Is there a gap in a qutrit chain with the moves 01 ↔ 02, 10 ↔ 21 and 20 ↔ 22?

Each site of an infinite chain has the states |0⟩, |1⟩, |2⟩, and H = Σhᵢ, where hᵢ acts on 2 consecutive sites as P₁ + P₂ + P₃ + P₄, with orthogonal projectors on
P₁: 2|01⟩ − |02⟩
P₂: 2|10⟩ + |21⟩
P₃: |20⟩ − |22⟩
P₄: |11⟩
Bound Δ, the infimum of the positive spectrum over all finite defects and domain walls between zero-energy states.

All bounds are rounded outwards (lower ones down, upper ones up). The percentage width comes from the printed bounds, as does the percentage after “at least”, which is rounded down.

Up to period 3, the repeating pattern on which no term acts is 0.

Upper bounds. H maps a finite defect in such patterns only to other shapes and positions of it, and any positive level among these is at least Δ. A search of hundreds of defects for low levels gave this example:
- …000 22222 000… reaches more than 1000 shapes. Keeping 3, 10, 40, 200, 1000 of them, always adding the narrowest neighbour (widths up to 5, 5, 5, 6, 7), and minimizing ⟨H²⟩/⟨H⟩, which ignores zero modes, gives Δ ≤ 1.85, 0.283, 0.176, 0.132, 0.115.

On 3 sites, h₁+h₂ splits the strings on which it acts into connected classes:
001 002 (and 1 more with this spectrum): [[4,−2], [−2,1]]/5, eigenvalues 0, 1
010 011 012 020 021 022: [[16,0,0,−4,4,0], [0,18,0,0,−4,0], [0,0,8,0,0,−4], [−4,0,0,7,0,−5], [4,−4,0,0,4,0], [0,0,−4,−5,0,7]]/10, characteristic polynomial 625x⁶ − 3750x⁵ + 8325x⁴ − 8300x³ + 3540x² − 480x + 8, eigenvalues 0.0193, 0.204, 0.710, 1.29, …
100 200 201 202 210 220 221 222: [[8,0,0,0,4,0,0,0], [0,5,0,0,0,−5,0,0], [0,0,13,−4,0,0,−5,0], [0,0,−4,7,0,0,0,−5], [4,0,0,0,10,0,4,0], [0,−5,0,0,0,10,0,−5], [0,0,−5,0,4,0,7,0], [0,0,0,−5,0,−5,0,10]]/10, characteristic polynomial x(x − 1)(2000x⁶ − 12000x⁵ + 27480x⁴ − 29920x³ + 15770x² − 3700x + 293), eigenvalues 0, 0.158, 0.350, 0.642, 1, …
101 102 211 212: [[8,−2,2,0], [−2,5,0,2], [2,0,6,0], [0,2,0,1]]/5, characteristic polynomial 125x⁴ − 500x³ + 625x² − 250x + 4, eigenvalues 0.0167, 0.818, 1.18, 1.98
110 121: [[9,2], [2,1]]/5, characteristic polynomial 5x² − 10x + 1, eigenvalues (5 − 2√5)/5, (5 + 2√5)/5
111: 2
112: 1

Lower bounds. Let εₘ be the least nonzero level of m consecutive terms with open ends. Terms more than 1 apart commute, so their products are ≥ 0, and ‖h‖ ≤ 1. Squaring the block and adding its translates, as Knabe did, then gives Δ ≥ (mεₘ − 1)/(m − 1), which no length below makes positive. More flexibly, a semidefinite program makes Σᵢⱼhᵢhⱼ/(m − |i − j|) − γΣhᵢ/m + Y⊗1 − 1⊗Y ≥ 0 on the block, where Y acts on the excited states of m − 1 terms, within each class of strings that they connect. Over all translates Y cancels and only distant products are missing, so H² ≥ γH and Δ ≥ γ.
m | largest matrix | εₘ ≥ | in the class of | unknowns in Y | γ | seconds
2 | 8 | 0.0166 | 101 | 4 | fails (≈ −0.92) | 0.02
3 | 24 | 0.00124 | 1100 | 66 | fails (≈ −0.091) | 0.03
4 | 72 | 0.0190 | 10100 | 625 | 0.0436 | 0.3
5 | 216 | 0.0192 | 000010 | 5404 | 0.0726 | 27

What mattered at m = 4. Each version of that inequality is limited by a worst block state (uncertified), whose products at distance 0, 1, … add up to about the best γ, in units of its energy. With Y = 0 it has ≈0, ≈0, 50, 50% of its energy on successive terms, whereas Y forces equal shares.
version | % of its energy in the leading parts of h | products by distance | γ
Y = 0 | P₁: 50, P₄: 26, P₂: 22, P₃: 2 | 1.000, −1.308, ≈0, ≈0 | none
no products beyond distance 1 | P₃: 50, P₁: 27, P₂: 16, P₄: 7 | 1.000, −1.204 | none
full | P₃: 43, P₁: 31, P₂: 21, P₄: 5 | 1.0000, −1.1005, 0.1282, 0.0160 | 0.0436

So 0.0726 ≤ Δ ≤ 0.115, a width of 37% of the upper bound. The level ε₅ ≤ 0.0193, with ≈0, ≈0, ≈0, 50, 50% of its energy on successive terms, lies at least 73% below Δ: the ends put it inside the bulk gap.